Temple's bound with a proved gap for a 15-site piece of the square lattice in the Hubbard model

The sites, with one orbital each, lie on a square grid:

             1
     2   3   4   5
 6   7       8   9
10  11  12  13
        14  15

The 18 nearest-neighbour bonds are 2–3–4–5, 6–7, 8–9, 10–11–12–13, 14–15, 1–4, 2–7, 4–8, 5–9, 6–10, 7–11, 8–13, 12–14 and 13–15. The Hamiltonian is H = −Σ tᵢⱼhᵢⱼ + U Σ nᵢ↑nᵢ↓, where hᵢⱼ = Σσ (c†ᵢσ cⱼσ + h.c.) hops along a bond. The hopping tᵢⱼ is −0.2 on the diagonals 1–3, 1–5, 2–6, 3–7, 3–8, 4–9, 5–8, 6–11, 7–10, 7–12, 8–12, 9–13, 11–14, 12–15 and 13–14, and 1 on the other bonds, with U = 3.

With five electrons and total spin 1/2, this finite lattice model has 27,300 multiplets, with energies E₀ ≤ E₁ ≤ …. We bound E₀ from both sides, using only products of the Hamiltonian with vectors.

Bounds are rounded outwards: lower ones (including Temple's ρ) down, and upper ones (the mean energies) up. Differences and percentages come from the printed numbers.

Temple's inequality says that a state with mean energy m and variance σ² gives E₀ ≥ m − σ²/(ρ − m), provided that m < ρ ≤ E₁. It follows from ⟨(H − E₀)(H − ρ)⟩ ≥ 0. A Ritz value for E₁ is an upper bound, so it can't serve as ρ. But the repulsion is positive, so no level Eⱼ falls as U grows, and at U = 0 all are known. The one-electron levels are −2.2124, −2.0167, −1.8220, −1.2601, −0.8501, −0.7771, −0.6354, −0.2835, 0.1955, 0.2545, 0.6604, 1.1262, 2.1468, 2.4895 and 2.9844. Listing their occupations from the lowest up, the free doublets begin:

level | occupations | energy
E₀ | 221 | −10.2802
E₁ | 212 | −10.0855
E₂ | 122 | −9.8898
E₃ | 2201 | −9.7183
E₄–E₅ | 2111 | −9.5236
E₆ | 2021 | −9.3289
E₇–E₈ | 1211 | −9.3279
E₉ | 22001 | −9.3083
E₁₀ | 220001 | −9.2353
E₁₁–E₁₂ | 1121 | −9.1332

The free E₁ gives ρ = −10.086, but at U = 3 the best trial state has m = −9.3893149, which is above it. So start from E₁₁ ≥ −9.134 and raise U in steps, with the start and the steps planned from the numerical low spectrum up to the final U. Eⱼ ≥ x means that at most j levels lie below x, so finding i of them in a window under x leaves at most j − i below the window, there and at all larger U. Residuals verify each value to 10⁻⁴ (2.3 s in all, without the planning).

U | known | eigenvalues found below that | conclusion
0.2 | E₁₁ ≥ −9.134 | −9.1403, −9.2088, −9.2328, −9.2433, −9.2491 | E₆ ≥ −9.250
0.65 | E₆ ≥ −9.250 | −9.2690, −9.2777 | E₄ ≥ −9.278
1.2 | E₄ ≥ −9.278 | −9.2838 | E₃ ≥ −9.284
1.85 | E₃ ≥ −9.284 | −9.2917 | E₂ ≥ −9.292
2.6 | E₂ ≥ −9.292 | −9.3067 | E₁ ≥ −9.307

So ρ = −9.307 is valid at U = 3, whereas such a chain from E₆ or E₁₀ is estimated to end near −9.38 or −9.34. The trial states are Lanczos vectors grown from the free ground doublet, which has Σ⟨nᵢ↑nᵢ↓⟩ = 0.00233 + 0.00426 + 0.00773 + 0.12347 + 0.01867 + 0.01479 + 0.04659 + 0.05137 + 0.00980 + 0.02086 + 0.07555 + 0.05093 + 0.04438 + 0.00861 + 0.01068 = 0.49002, and so m ≈ −10.2802 + 3×0.49002. The tridiagonal matrix begins with −8.81, −1.91, −0.53, 3.57, 0.29 on its diagonal and 1.81, 3.24, 5.27, 5.11 beside it. Lehmann's bound is Temple's for the vector of the same Krylov space that makes it highest. Widths are shares of the 0.579 that m gains in all.

Lanczos steps | m ≥ E₀ | σ² | ρ − m | Temple | width | Lehmann | width
0 | −8.810 | 3.27 | −0.497 | no bound | – | no bound | –
1 | −9.254 | 0.598 | −0.053 | no bound | – | no bound | –
2 | −9.3342 | 0.288 | 0.0272 | −20.0 | 1842% | −18.0 | 1497%
3 | −9.365 | 0.0853 | 0.058 | −10.84 | 255% | −10.44 | 186%
4 | −9.3773 | 0.0472 | 0.0703 | −10.05 | 116% | −9.77 | 68%
6 | −9.3857 | 0.0109 | 0.0787 | −9.53 | 25% | −9.454 | 12%
8 | −9.3879 | 0.00328 | 0.0809 | −9.429 | 7.1% | −9.407 | 3.3%
10 | −9.3886 | 0.00144 | 0.0816 | −9.407 | 3.2% | −9.3951 | 1.1%
12 | −9.3890 | 0.000768 | 0.0820 | −9.3984 | 1.6% | −9.3919 | 0.50%
15 | −9.38920 | 0.000201 | 0.08220 | −9.3917 | 0.43% | −9.39000 | 0.14%
20 | −9.389287 | 0.000049 | 0.082287 | −9.38989 | 0.10% | −9.38943 | 0.025%
25 | −9.3893149 | 0.0000194 | 0.0823149 | −9.38956 | 0.042% | −9.389352 | 0.0064%

Taking E₀ ≈ −9.3893149, after six steps the upper bound is off by 0.0036 and Temple's by 0.14. The inequality allows the admixed states to sit at ρ, 0.0823 above E₀, while their typical excitation energy σ²/(m − E₀) is 0.0109/0.0036 ≈ 3.0. The numerical E₁ ≈ −9.239 in place of ρ would narrow Temple's last bracket by a factor of 1.83. Temple's last bound is −9.38956, and Lehmann's best gives −9.389352 ≤ E₀ ≤ −9.3893149. This doublet is nondegenerate, with the next at least 0.0823149 higher.